Certifying the spin gap of a nine-site piece of the triangular lattice in the attractive Hubbard model

The sites, with one orbital each, lie on a triangular grid:

 1   2   3   4
   5   6   7
     8   9

The 16 nearest-neighbour bonds are 1–2–3–4, 5–6–7, 8–9, 1–5, 2–5, 2–6, 3–6, 3–7, 4–7, 5–8, 6–8, 6–9 and 7–9. The Hamiltonian is H = −t Σ hᵢⱼ + U Σ nᵢ↑nᵢ↓, where hᵢⱼ = Σσ (c†ᵢσ cⱼσ + h.c.) hops along a bond. Here t = 1 and U = −4, so energies are in units of t.

For six electrons in this finite lattice model, E(S) is the lowest energy with total spin S. Which spin lies lowest, and by how much?

Bounds are rounded outwards (lower ones down, upper ones up). Gaps and percentages come from the rounded numbers.

The one-electron levels are −3.900, −1.879, −1.330, 0.179, 0.347, 1.114, 1.532, 1.937 and 2, so six free electrons close a shell below a gap of 1.509. Site by site, the frontier orbitals are (0.29, 0.38, 0.38, 0.29, 0.004, −0.17, 0.004, −0.50, −0.50) at −1.330 and (0.52, −0.31, −0.31, 0.52, 0.22, −0.37, 0.22, 0.13, 0.13) at 0.179. Lieb's theorem for attraction gives a singlet ground state, but not the size of the gap.

S | multiplets | free electrons | E(S) ≤ (numerical eigenvector)
0 | 2,520 | −14.22 | −19.845
1 | 3,402 | −12.71 | −17.461
2 | 1,050 | −10.48 | −13.064
3 | 84 | −5.47 | −5.469

The trial states suggest Δ = E(1) − E(0) ≈ 2.384, but a positive lower bound on Δ needs a lower bound on E(1) above −19.845. We minimize ⟨H⟩ over moments for which ⟨A†B⟩ is a positive semidefinite matrix, and verify the dual solution in interval arithmetic. The sector enters as ⟨A†Z⟩ = 0 for Z = Σnᵢ − 6 and the total Sᶻ − S and S⁺, which annihilate a multiplet's top state. Moments are averaged over the symmetry (1↔4, 2↔3, 5↔7, 8↔9). Rung 0 draws A and B from 1, cᵢσ, nᵢ, nᵢ↑nᵢ↓, cᵢ↑cᵢ↓ and the spins Sᵢ, and each later rung adds a family, all together with adjoints, spin-rotated images and i ↔ j.

rung | added | moments | seconds | E(0) ≥ | E(1) ≥ | Δ ≥ | Δ ≤
0 | – | 146 and 263 | 0.07 | −26.218 | −20.710 | −0.865 | 8.757
1 | nᵢ↓cᵢ↑ on the 9 sites | 202 and 375 | 0.1 | −20.463 | −18.489 | 1.356 | 3.002
2 | c†ⱼ↓cᵢ↑cᵢ↓ on the 16 bonds | 629 and 1226 | 1.2 | −20.374 | −18.181 | 1.664 | 2.913
3 | nᵢcⱼ↑ on the 16 bonds | 1310 and 2573 | 6.8 | −20.077 | −17.813 | 2.032 | 2.616
4 | c†ᵢσ cⱼσ′ and cᵢσ cⱼσ′ on the 16 bonds | 1675 and 3628 | 18 | −20.062 | −17.791 | 2.054 | 2.601

Rung 1 is the first to prove Δ > 0, and the last bracket is 23% as wide as the expected gap. For the other spins, rung 0 without the condition on S⁺ gives E(S) ≥ −14.483 for all S ≥ 2. So the ground state is a singlet, and these bounds put every other spin at least 2.054 higher. The differences of each rung's two lower bounds, 1.974, 2.193, 2.264 and 2.271 from rung 1 on, are only estimates. At rung 2, a rotation-invariant mixture with only ⟨S²⟩ ≥ 2 has 629 moments and gives E(1) ≥ −20.374, a loss of 2.193. Keeping Sᶻ = 1 but dropping the condition on S⁺ gives −18.181, with no loss at these digits.

Some uncertified moments at rung 4, beside the symmetry-averaged trial states', are:

moment | S = 0, optimum | S = 0, trial | S = 1, optimum | S = 1, trial
⟨Sᶻ₁⟩ | 0.000 | 0.000 | 0.118 | 0.114
⟨Sᶻ₂⟩ | 0.000 | 0.000 | 0.120 | 0.126
⟨Sᶻ₅⟩ | 0.000 | 0.000 | 0.100 | 0.085
⟨Sᶻ₆⟩ | 0.000 | 0.000 | 0.087 | 0.103
⟨Sᶻ₈⟩ | 0.000 | 0.000 | 0.119 | 0.123
⟨h₁₂⟩ | 0.959 | 0.997 | 0.733 | 0.649
⟨h₁₅⟩ | 0.848 | 0.862 | 0.912 | 1.071
⟨h₂₃⟩ | 0.687 | 0.631 | 0.700 | 0.696
⟨h₂₅⟩ | 0.949 | 0.999 | 0.757 | 0.788
⟨h₂₆⟩ | 0.515 | 0.487 | 0.680 | 0.752
⟨h₅₆⟩ | 0.641 | 0.623 | 0.567 | 0.527
⟨h₅₈⟩ | 0.682 | 0.627 | 0.734 | 0.675
⟨h₆₈⟩ | 0.794 | 0.810 | 0.720 | 0.673
electrons per orbital at −1.879 | 1.764 | 1.783 | 1.637 | 1.786
electrons per orbital at −1.330 | 1.684 | 1.721 | 1.206 | 1.039
electrons per orbital at 0.179 | 0.171 | 0.130 | 0.686 | 0.896
electrons per orbital at 0.347 | 0.176 | 0.155 | 0.313 | 0.129

For other values of U the first rungs give these lower bounds on Δ.

U | E(0) ≤ | E(1) ≤ | difference | rung 1 | rung 2 | rung 3
−8 | −28.592 | −23.949 | 4.643 | 2.964 | 3.446 | 4.043
−2 | −16.619 | −14.795 | 1.824 | 1.333 | 1.495 | 1.673
1 | −13.292 | −11.904 | 1.388 | 1.200 | 1.270 | 1.320
2 | −12.525 | −11.245 | 1.280 | 0.806 | 0.942 | 1.052
4 | −11.373 | −10.274 | 1.099 | 0.175 | 0.373 | 0.591
8 | −10.032 | −9.168 | 0.864 | −0.539 | −0.333 | 0.061
16 | −8.900 | −8.248 | 0.652 | −1.090 | −0.935 | −0.335